How low can the lattice energy of rigid-ion KSrF₃ be, over all crystal structures?

Ions are modelled as classical hard spheres with central point charges: K⁺ of radius 1.4 Å, Sr²⁺ of radius 1.2 Å and F⁻ of radius 1.35 Å. Two ions that don't overlap have the energy Z_i Z_j/r, with r in Å, so the unit is e²/(4πε₀ Å), about 14.4 eV. The radii only define a model, which needn't reproduce a real compound. Bound E₀, the infimum of the Ewald energy per formula unit over all periodic arrangements with the composition KSrF₃, at any density and with any cell.

Bounds are rounded outwards (lower ones down, upper ones up), and the separate crystals' energies up. Gaps come from the printed bounds, as does the final percentage saved, which is rounded up.

Onsager spreads each charge over its ion's surface. By Newton's theorem no pair energy changes, and the total with the self-energies Z²/(2R) is a nonnegative field energy. So E₀ ≥ −(1/1.4 + 4/1.2 + 3/1.35)/2 ≈ −(0.7143 + 3.3333 + 2.2222)/2 ≥ −3.135. Shells of like sign may overlap, since that only lowers their repulsion. So the cations' shells can grow by δ if the anions' shrink by δ. The best δ solves 1/(1.4 + δ)² + 4/(1.2 + δ)² = 3/(1.35 − δ)², and δ = 0.22 gives E₀ ≥ −(1/1.62 + 4/1.42 + 3/1.13)/2 ≈ −(0.6173 + 2.8169 + 2.6549)/2 ≥ −3.045.

The contact distances are K–K 2.8, K–Sr 2.6, K–F 2.75, Sr–Sr 2.4, Sr–F 2.55, F–F 2.7, and the radius ratios are 1.04 and 0.89. Each structure type (or its antitype) below has its free parameters tuned within a range and is shrunk until ions touch. Only the nearest shells are listed.
type | F around K | F around Sr | touching, to 0.5% | volume (Å³) | E, at most
ilmenite (c/a = 2.67) | 6 at 2.75, 3 at 4.45 | 6 at 2.55, 3 at 4.53 | K–F, Sr–F | 115 | −2.505
tilted perovskite (c/a = 2.41) | 3 at 2.75, 6 at 3.51 | 6 at 2.55, 6 at 5.01 | K–F, Sr–F | 117 | −2.487
cubic perovskite | 12 at 3.61, 24 at 6.25 | 6 at 2.55, 24 at 5.70 | Sr–F | 133 | −2.426
BaNiO₃ (c/a = 1) | 6 at 3.61, 6 at 4.30 | 6 at 2.55, 6 at 5.69 | Sr–F | 161 | −2.335
The first is R-3 (hexagonal axes) with a = 6.678 and c/a = 2.668, Sr at (0, 0, 0.348), K at (0, 0, 0.149), F at (0.288, −0.013, 0.257). Separate crystals, KF (CsCl type, −0.6409) + SrF₂ (fluorite type, −1.9759), give −2.616, which is lower.
The ilmenite type lies 0.54 above the better smearing bound. No shells overlap in it, so all of that is field energy.

More generally, replace each pair energy by a smooth h_ij(r) that is no larger beyond contact. If the matrix of Fourier transforms ĥ_ij(k) is positive semidefinite, the sum of h over all pairs and self-pairs is a sum of squares over k, so E₀ ≥ −[h_KK(0) + h_SrSr(0) + 3h_FF(0)]/2. A semidefinite program takes h_ij as a Gaussian-smoothed pair energy plus a polynomial in r² times a Gaussian, and interval arithmetic verifies it. Its dual is the relaxed optimum, a set of neighbour shells (uncertified, and counted only above 0.02 neighbours) that no crystal need have. Gaps are relative to the best lattice energy found.
method | F touching K | F touching Sr | h_KK(0), h_SrSr(0), h_FF(0) | lower bound | gap | seconds (per Gaussian width)
ionic radii | – | – | 0.714, 3.333, 0.741 | −3.135 | 20% | –
shifted radii | – | – | 0.617, 2.817, 0.885 | −3.045 | 16% | –
degree 3 | 5.61 | 13.5 | 0.583, 2.653, 0.775 | −2.781 | 6.3% | 0.5
degree 7 | 5.31 | 11.9 | 0.56128, 2.55312, 0.77922 | −2.727 | 4.2% | 0.9
degree 15 | 5.33 | 11.8 | 0.559, 2.545, 0.779 | −2.721 | 4.0% | 2.1
degree 23 | 5.32 | 11.8 | 0.559, 2.545, 0.779 | −2.721 | 4.0% | 4.0
So −2.721 ≤ E₀ ≤ −2.616.

nearest shells | relaxed optimum | ilmenite type
K around K | 0.2 at 4.12, 1.76 at 5.63 | 3 at 3.91, 1 at 5.31
Sr around K | 5.02 at 3.87, 2.61 at 5.38 | 1 at 3.55, 3 at 4.54
F around K | 5.32 at 2.75, 14.3 at 5.10 | 6 at 2.75, 3 at 4.45
Sr around Sr | 9.34 at 3.63, 7.12 at 5.14 | 3 at 3.89, 1 at 5.42
F around Sr | 11.8 at 2.55, 32.3 at 4.86 | 6 at 2.55, 3 at 4.53
F around F | 9.34 at 2.98, 17.8 at 4.60 | 1 at 3.30, 2 at 3.41
Without the hard cores between like charges, the gap grows by less than a hundredth of itself.

So forming KSrF₃ from the separate crystals above can save at most 4.1% of their lattice energy.